Pairing of 6 active neutrons in orbits of a spherical Nilsson potential: quasi-spin bounds

Above a frozen core, the model keeps four levels (0f7/2, 1p3/2, 0f5/2, 1p1/2) at ε = 0, 2.6, 3.3, 4 MeV, with room for Ω = 4, 2, 3, 1 time-reversed pairs. All 6 neutrons are paired (seniority 0). With p_j pairs in level j, and S₊ = Σ S_j₊ creating a pair in any state,
H = 5.2 p₂ + 6.6 p₃ + 8 p₄ − G S₊S₋, G = 2 MeV.
Bound the lowest energy E in this sector.

Bounds are rounded outwards (lower ones down, upper ones up), and the terms that go into them to the safe side. Gaps come from the printed numbers, unless stated otherwise.

The levels are quasi-spins 2, 1, 3/2, 1/2, with S_j₊S_j₋ = p_j(Ω_j − p_j + 1). The Fermi sea p = (3, 0, 0, 0) gives E ≤ 0 − 2·(3·2) = −12. The total quasi-spin is ≤ 5, so its Casimir gives S₊S₋ ≤ 3·8 = 24 and E ≥ 0 − 2·24 = −48. The state φ that attains 24 fills each level to 3/10, and has energy (3/10)·38.2 − 48 ≤ −36.54.

Pair vibrations (RPA). Close the lowest level, with four pairs and energy 0. Let b = S_j₋/√Ω_j above and S_j₊/√Ω_j below. Then b†b is at most the number of excitations and [b, b†] ≤ 1, so Bogoliubov's sum of squares for true bosons, if stable, still bounds H from below. Give the bosons the coupling 0.26, and bound the other 1.74 of G by the Casimir. The modes solve
4/z + 2/(5.2 − z) + 3/(6.6 − z) + 1/(8 − z) = 1/0.26.
At z = 1.574 the left side is at most 2.5413 + 0.5516 + 0.5969 + 0.1557 < 1/0.26, so this chemical potential is stable, and the root below that is ≤ 1.574. Its shift from the closed level gives the zero-point energy, and the missing pair counts at the chemical potential, so E ≥ 0 − 1.574 − (1.574 − 0) − 1.74·24 ≥ −44.91.

Schur complement. The state φ draws 3 of 10 places without replacement, so its energy variance is (3·7/9)·[248.76/10 − (38.2/10)²] ≤ 23.996. Orthogonal to φ the quasi-spin is ≤ 4, so S₊S₋ ≤ 2·7 and H ≥ 0 − 2·14 = −28. The lower root of (−36.54 − E)(−28 − E) = 23.996 gives E ≥ −38.77.

Barta. No off-diagonal element of H is positive, so E is at least the least local energy Hψ/ψ of any ψ > 0. With the amplitude Π x_j^p_j on each placement of the 3 pairs, Hψ/ψ = Σ 2ε_j p_j − G[3 + (Σ p_j/x_j)(Σ (Ω_j − p_j) x_j)]. For x = 1, 0.762, 0.717, 0.676, the five lowest of the 15 fillings p and the highest are
(0, 2, 1, 0): 17 − 2·(3 + 4.01938·6.11) ≥ −38.117
(3, 0, 0, 0): 0 − 2·(3 + 3·5.351) ≥ −38.106
(0, 1, 2, 0): 18.4 − 2·(3 + 4.10174·6.155) ≥ −38.093
(0, 2, 0, 1): 18.4 − 2·(3 + 4.103962·6.151) ≥ −38.087
(0, 0, 3, 0): 19.8 − 2·(3 + 4.18411·6.2) ≥ −38.083
(2, 0, 0, 1): 8 − 2·(3 + 3.47929·5.675) ≥ −37.490
So E ≥ −38.117.

Two-level pieces. Write H as a sum of three pieces, each with one step of the spectrum and a share of G, so that E is at least the sum of their minima. With q pairs above level k, a piece is tridiagonal in q, for two quasi-spins that Perron–Frobenius makes maximal.
k | piece | quasi-spins | q | lowest ≥
1 | 5.2 q − 1.48 S₊S₋ | 2, 3 | 0 to 3 | −27.213
2 | 1.4 q − 0.36 S₊S₋ | 3, 2 | 0 to 3 | −7.251
3 | 1.4 q − 0.16 S₊S₋ | 9/2, 1/2 | 0 to 1 | −3.597
Piece 1 has diagonal (−8.88, −12.56, −10.32, −2.16) and off-diagonal −1.48·(6, √60, √48). Shifted by 27.213, its pivots are 18.3, 10.4, 4.20, 0.0032 > 0.
Piece 2 has diagonal (−4.32, −3.64, −1.52, 2.04) and off-diagonal −0.36·(√48, √60, 6). Shifted by 7.251, its pivots are 2.93, 1.49, 0.507, 0.093 > 0.
Piece 3 has diagonal (−3.36, −1.32) and off-diagonal −0.16·(√21). Shifted by 3.597, its pivots are 0.237, 0.0086 > 0.
Summing all three, E ≥ −38.061.

The projected BCS state (S₁₊ + 0.76 S₂₊ + 0.72 S₃₊ + 0.67 S₄₊)³|0⟩/3! has a squared norm of about 42.5, the t³ coefficient of (1 + t)⁴ (1 + 0.5776 t)² (1 + 0.5184 t)³ (1 + 0.4489 t). It has ⟨p⟩ ≈ 1.57, 0.516, 0.708, 0.209 and, from unrounded values, Σ 2ε_j⟨p_j⟩ ≤ 9.03298 and ⟨S₊S₋⟩ ≥ 23.393996, so E ≤ 9.03298 − 2·23.393996 ≤ −37.7550. Barta's least and greatest local energies Hψ/ψ for a converged ψ > 0 (15 components, 10 ms) give −37.7566 ≤ E ≤ −37.7565, with ⟨p⟩ ≈ 1.57, 0.521, 0.701, 0.210. That upper bound is a gain of 25.7565 MeV on the sea, of which this projected state misses 0.0058%.

The column G = 2 gives the gap from each lower bound above to −37.7565, as a share of that gain. The other two use their own gains, and retuned, unrounded bounds.
method | G = 0.5 | G = 2 | G = 8 | time
Casimir | 301% | 40% | 8.4% | <1 ms
bosons | 162% | 28% | 6.1% | 70 ms
Schur | 196% | 3.9% | 0.035% | <1 ms
Barta | 29% | 1.4% | 0.064% | 20 ms
two-level pieces | 16% | 1.2% | 0.065% | 40 ms